Sturmian bounds for H₈⁷⁺ as an octagon

Nuclei 1–8, each of charge 1, are fixed in order around a regular octagon of side 2 about the origin of the xy plane, with 1 on the x axis. An electron in ℝ³, at distances r₁, …, r₈ from them, has H = −½Δ − 1/r₁ − … − 1/r₈ in atomic units. We enclose its ground energy E.

Bounds are rounded outwards (lower ones down, upper ones up). Gaps come from the printed bounds.

The point group D₈h makes all 8 sites equivalent. The table gives the distances Rᵢⱼ, the potential of the other charges Zⱼ, and ⟨H⟩ (rounded up) in each nucleus's own 1s orbital. Distances, overlaps and matrices are shown rounded, but used unrounded.
site | to 1 | to 2 | to 3 | to 4 | to 5 | to 6 | to 7 | to 8 | Σ Zⱼ/Rᵢⱼ | 1s energy
1 | 0 | 2 | 3.70 | 4.83 | 5.23 | 4.83 | 3.70 | 2 | 2.15 | −2.59
Site 1 gives E ≤ −2.59, and merging all 8 units of charge gives E ≥ −32.

In the inner product of −½Δ + k²/2, k/rᵢ = Σₙ Pᵢₙ/n, where Pᵢₙ projects on the n² Sturmians of shell n about site i (hydrogen orbitals, all with exponent k). So H ≥ −k²/2 exactly when K = Σ ZᵢPᵢₙ/n is at most k (Birman–Schwinger). Past shell N, replacing 1/n by 1/(N+1) raises K and gives a lower bound on E, while replacing it by 0 gives an upper bound. As Σₙ Pᵢₙ = 1, either leaves a finite matrix.

For N = 1, K ≤ 4 + ½Σ ZᵢPᵢ₁, and that sum's nonzero eigenvalues are those of Mᵢⱼ = S(Rᵢⱼ)Zⱼ, with the overlap S(R) = (1+kR)e^(−kR). For a positive v, the top one lies between the least and greatest (Mv)ᵢ/vᵢ (Collatz–Wielandt). At k = 4.6, S(2) = 0.0010 and the rest are under 0.0005. Each row sums to 1 + 2×0.0010 + …, which unrounded is at most 1.003. So K ≤ 4 + 1.003/2 ≤ 4.6, and E ≥ −10.58.
For the upper bound, K ≥ Σ ZᵢPᵢ₁. At k = 1.45, S(2) = 0.215, S(3.70) = 0.030, S(4.83) = 0.0073 and S(5.23) = 0.0044. Each row sums to 1 + 2×0.215 + 2×0.030 + 2×0.0073 + 0.0044, which unrounded is at least 1.508. So K reaches 1.508 ≥ 1.45, and E ≤ −1.05125.

For N = 2, K ≤ 8/3 + Σ Zᵢ(2Pᵢ₁/3 + Pᵢ₂/6). The ground state is positive, hence symmetric, which leaves 3 functions: the 1s, the 2s and the 2p that points away from the centroid, each summed over equivalent sites and divided by the root of their number. With w = kR, overlaps along a bond are e^(−w) times −2w²/3 (1s, 2s), 1+w−2w²/3+w³/3 (2s, 2s), 2w(1+w)/3 (1s, facing 2p), w(1+w−w²)/3 (2s, facing 2p), 1+w−w³/3 (parallel 2pσ) and 1+w+w²/3 (2pπ). At k = 3.4, let G be the Gram matrix, and d be 3.4 − 8/3 divided by 2Zᵢ/3 or Zᵢ/6. Then G ≤ diag(d) proves K ≤ k.
G | 1s | 2s | 2p | d
1s | 1.017 | −0.069 | −0.031 | 1.1
2s | −0.069 | 1.186 | 0.077 | 4.4
2p | −0.031 | 0.077 | 1.078 | 4.4
diag(d) − G has the positive pivots 0.0825, 3.16 and 3.31, so E ≥ −5.78.

More shells, with k tuned, give these bounds in interval arithmetic. Only functions invariant under D₈h are needed, as the ground state is positive.
N | functions | tail 8/(N+1) | lower | upper | gap/(−E) | time
1 | 1 | 4 | −10.2 | −1.0 | 312% | 9 ms
2 | 3 | 8/3 | −5.61 | −1.51 | 139% | 8 ms
3 | 7 | 2 | −3.99 | −1.94 | 70% | 9 ms
4 | 13 | 8/5 | −3.36 | −2.33 | 35% | 7 ms
6 | 34 | 8/7 | −3.02 | −2.78 | 8.2% | 10 ms
8 | 70 | 8/9 | −2.967 | −2.908 | 2.0% | 20 ms
12 | 203 | 8/13 | −2.952 | −2.937 | 0.51% | 70 ms
16 | 444 | 8/17 | −2.9490 | −2.9427 | 0.21% | 0.3 s
20 | 825 | 8/21 | −2.9479 | −2.9447 | 0.11% | 1.1 s
From N = 12 to 20 the gap falls like N^−3.0. The upper bound passes site 1's −2.59 by N = 6. An uncertified Ritz calculation in 380 Gaussians gives −2.9467.

A cut only misprices the weight beyond it. Here, uncertified, are the N = 20 trial state's weights ⟨Pᵢₙ⟩ in percent, the Gaussians' ⟨1/rᵢ⟩ = −∂E/∂Zᵢ, and the same derivative of the N = 2 lower bound.
site | n=1 | 2 | 3 | 4 | 5 | 6 | n>6 | ⟨1/rᵢ⟩ | at N=2
1 | 7.7 | 11.3 | 14.7 | 16.7 | 15.8 | 14.2 | 19.6 | 0.426 | 1.36
So ⟨−½Δ⟩ ≈ −2.947 + 8×0.426 ≈ 0.46.

Multiplying every length by t, at N = 20, with the nuclear repulsion U ≥ 8.587/t:
t | E | gap/(−E) | E + U at least
0.25 | [−8.94760, −8.94662] | 0.011% | 25.4
0.5 | [−5.2426, −5.2411] | 0.029% | 11.9
0.75 | [−3.7537, −3.7515] | 0.059% | 7.69
1 | [−2.9479, −2.9447] | 0.11% | 5.63
1.25 | [−2.4440, −2.4394] | 0.19% | 4.42
1.5 | [−2.1008, −2.0941] | 0.32% | 3.62
2 | [−1.669, −1.655] | 0.85% | 2.62
E rises with t (Lieb–Simon), so each row's lower bound holds out to the next, starting from −32 at t = 0. That keeps E + U above hydrogen's −0.5 for all t ≤ 2.